A one-dimensional cluster ABCD with contact forces

The real line holds one particle A of mass 2, one particle B of mass 1, one particle C of mass 2 and one particle D of mass 1. H = Σpᵢ²/2mᵢ + Σgᵢⱼδ(xᵢ − xⱼ) over six pairs (ħ = 1), where g(AB) = −4, g(AC) = 0, g(AD) = −1, g(BC) = 0, g(BD) = 0 and g(CD) = −3. Is ABCD stable, and where is the bottom E of its spectrum?

Decimal bounds, including those on the margin of stability, are rounded outwards (lower ones down, upper ones up). Percentages come from the printed bounds.

A pair of reduced mass μ has the cusp exp(−κ|x|), with κ = −μg: κ(AB) = 4 × 2/3 = 8/3, κ(AC) = 0 × 1 = 0, κ(AD) = 1 × 2/3 = 2/3, κ(BC) = 0 × 2/3 = 0, κ(BD) = 0 × 1/2 = 0 and κ(CD) = 3 × 2/3 = 2. So AB is bound at −½ × 8/3 × 4 = −16/3, AD is bound at −½ × 2/3 × 1 = −1/3 and CD is bound at −½ × 2 × 3 = −3.

Hall–Post: the internal kinetic energy is the sum of the pairs' relative ones with weights (mᵢ + mⱼ)/6, and each weight divides that pair's energy. That gives E ≥ −(16/3)/(1/2) − (1/3)/(1/2) − 3/(1/2) = −52/3 ≥ −17.3334.

Barta: E is at least the least Hψ/ψ of any positive ψ. The product ψ of the six cusps cancels every δ, and decays in each gap at the rate a = Σκ of the pairs spanning it. With vᵢ = −∂ᵢ ln ψ/mᵢ, the twelve orderings up to reflection have
ordering | a | v | Hψ/ψ = −Σ½mv² | probability
ABCD | 10/3, 2/3, 8/3 | −5/3, 8/3, −1, 8/3 | −98/9 | 3/20
ABDC | 10/3, 2/3, 2 | −5/3, 8/3, −4/3, 1 | −74/9 | 1/5
ACBD | 10/3, 16/3, 8/3 | −5/3, −1, 8/3, 8/3 | −98/9 | 3/160
ACDB | 10/3, 16/3, 8/3 | −5/3, −1, 8/3, 8/3 | −98/9 | 3/160
ADBC | 10/3, 14/3, 2 | −5/3, −4/3, 8/3, 1 | −74/9 | 1/35
ADCB | 10/3, 14/3, 8/3 | −5/3, −4/3, 1, 8/3 | −74/9 | 3/140
BACD | 8/3, 2/3, 8/3 | −8/3, 1, −1, 8/3 | −82/9 | 3/16
BADC | 8/3, 2/3, 2 | −8/3, 1, −4/3, 1 | −58/9 | 1/4
BCAD | 8/3, 14/3, 8/3 | −8/3, −1, 1, 8/3 | −82/9 | 3/112
BDAC | 8/3, 16/3, 2 | −8/3, −8/3, 5/3, 1 | −98/9 | 1/32
CABD | 2, 16/3, 8/3 | −1, −5/3, 8/3, 8/3 | −98/9 | 1/32
CBAD | 2, 14/3, 8/3 | −1, −8/3, 1, 8/3 | −82/9 | 1/28
The least value, in ABCD, ACBD, ACDB, BDAC and CABD, proves E ≥ −98/9 ≥ −10.8889. The probabilities go as 1/Πa, and averaging gives E ≤ −26/3 ≤ −8.6666.

The v need not be a gradient. Squaring ∂ᵢ + mᵢvᵢ proves E ≥ −max Σ½mv² whenever the separation speeds of two neighbours, before and after their exchange, add up to at least −2g: 8 for AB, 0 for AC, 2 for AD, 0 for BC, 0 for BD and 6 for CD. The optimum rounds to this, with v reversed and negated in mirror images.
ordering | v | Σ½mv²
ABCD | −1.66, 2.41, −0.73, 2.34 | 8.93035
ABDC | −1.8, 2.24, −1.49, 1.44 | 8.93245
ACBD | −1.58, −0.82, 2.32, 2.47 | 8.91045
ACDB | −1.54, −0.87, 2.48, 2.33 | 8.91815
ADBC | −1.9, −1.09, 2.64, 1.11 | 8.92095
ADCB | −1.71, −1.51, 1.14, 2.67 | 8.9282
BACD | −2.94, 0.99, −0.75, 2.48 | 8.9396
BADC | −3.26, 0.7, −1.22, 1.55 | 8.9505
BCAD | −2.77, −0.85, 0.89, 2.69 | 8.9691
BDAC | −2.44, −2.38, 1.54, 0.87 | 8.9375
CABD | −0.82, −1.58, 2.43, 2.37 | 8.9297
CBAD | −0.91, −2.83, 1.16, 2.35 | 8.9394
In BACD, for instance, BA has 3.93 + 4.07 = 8 with ABCD, AC has −1.74 + 1.74 = 0 with BCAD and CD has 3.23 + 2.77 = 6 with BADC. Hence E ≥ −8.9691.

For an upper bound, let the rate in a gap depend freely on the two groups that it separates: a = 3.5 for A–BCD, 2.9 for B–ACD, 2.5 for C–ABD, 2.5 for D–ABC, 1.1 for AB–CD, 5.2 for AC–BD and 4.9 for AD–BC.
ordering | probability | v | Σ½mv² | contacts Σga
ABCD | 0.1572 | −1.75, 2.4, −0.7, 2.5 | 9.558 | −14 − 7.5 = −21.5
ABDC | 0.1572 | −1.75, 2.4, −1.4, 1.25 | 8.485 | −14 − 7.5 = −21.5
ACBD | 0.0332 | −1.75, −0.85, 2.7, 2.5 | 10.56 | 0
ACDB | 0.0287 | −1.75, −0.85, 2.3, 2.9 | 10.64 | −15.6
ADBC | 0.0353 | −1.75, −1.4, 2.4, 1.25 | 8.485 | −3.5
ADCB | 0.0304 | −1.75, −1.4, 1, 2.9 | 9.248 | −3.5 − 14.7 = −18.2
BACD | 0.1897 | −2.9, 0.9, −0.7, 2.5 | 8.630 | −11.6 − 7.5 = −19.1
BADC | 0.1897 | −2.9, 0.9, −1.4, 1.25 | 7.558 | −11.6 − 1.1 − 7.5 = −20.2
BCAD | 0.0426 | −2.9, −1, 1.2, 2.5 | 9.770 | −2.5
BDAC | 0.0401 | −2.9, −2.3, 1.35, 1.25 | 10.24 | −5.2
CABD | 0.0465 | −1.25, −1.35, 2.7, 2.5 | 10.16 | −20.8
CBAD | 0.0494 | −1.25, −2.4, 1.2, 2.5 | 9.008 | −19.6 − 2.5 = −22.1
The unrounded entries give E ≤ −8.8253, and sums of 3, 8 and 24 such functions give −8.8379, −8.8541 and −8.8626 (1.2 s).

Against E ≤ −8.8626, relative gaps are 96% for Hall–Post, 23% for Barta and 0.83% for the unrounded v, whose bound is −8.9365 (20 ms). Uncertified, the optimum's multipliers (and the trial state) give probability 0.188 (0.183) to BACD, 0.151 (0.178) to BADC and 0.167 (0.159) to ABCD, the trial state's three likeliest orderings, while ⟨δ⟩ is 2.67 (2.67) for AB, 0.77 (0.83) for AC, 1.08 (0.94) for AD, 0.70 (0.76) for BC, 0.81 (0.78) for BD and 2.04 (2.03) for CD.

The same bound on the fragments gives thresholds of −25/3 for AB + CD, at least −5.7054 for C + ABD, at least −5.3334 for D + ABC, at least −3.5395 for B + ACD, at least −3.0001 for A + BCD, −1/3 for AD + BC and 0 for AC + BD. So ABCD is stable, by at least 0.5292 and at most 0.6032, against AB + CD.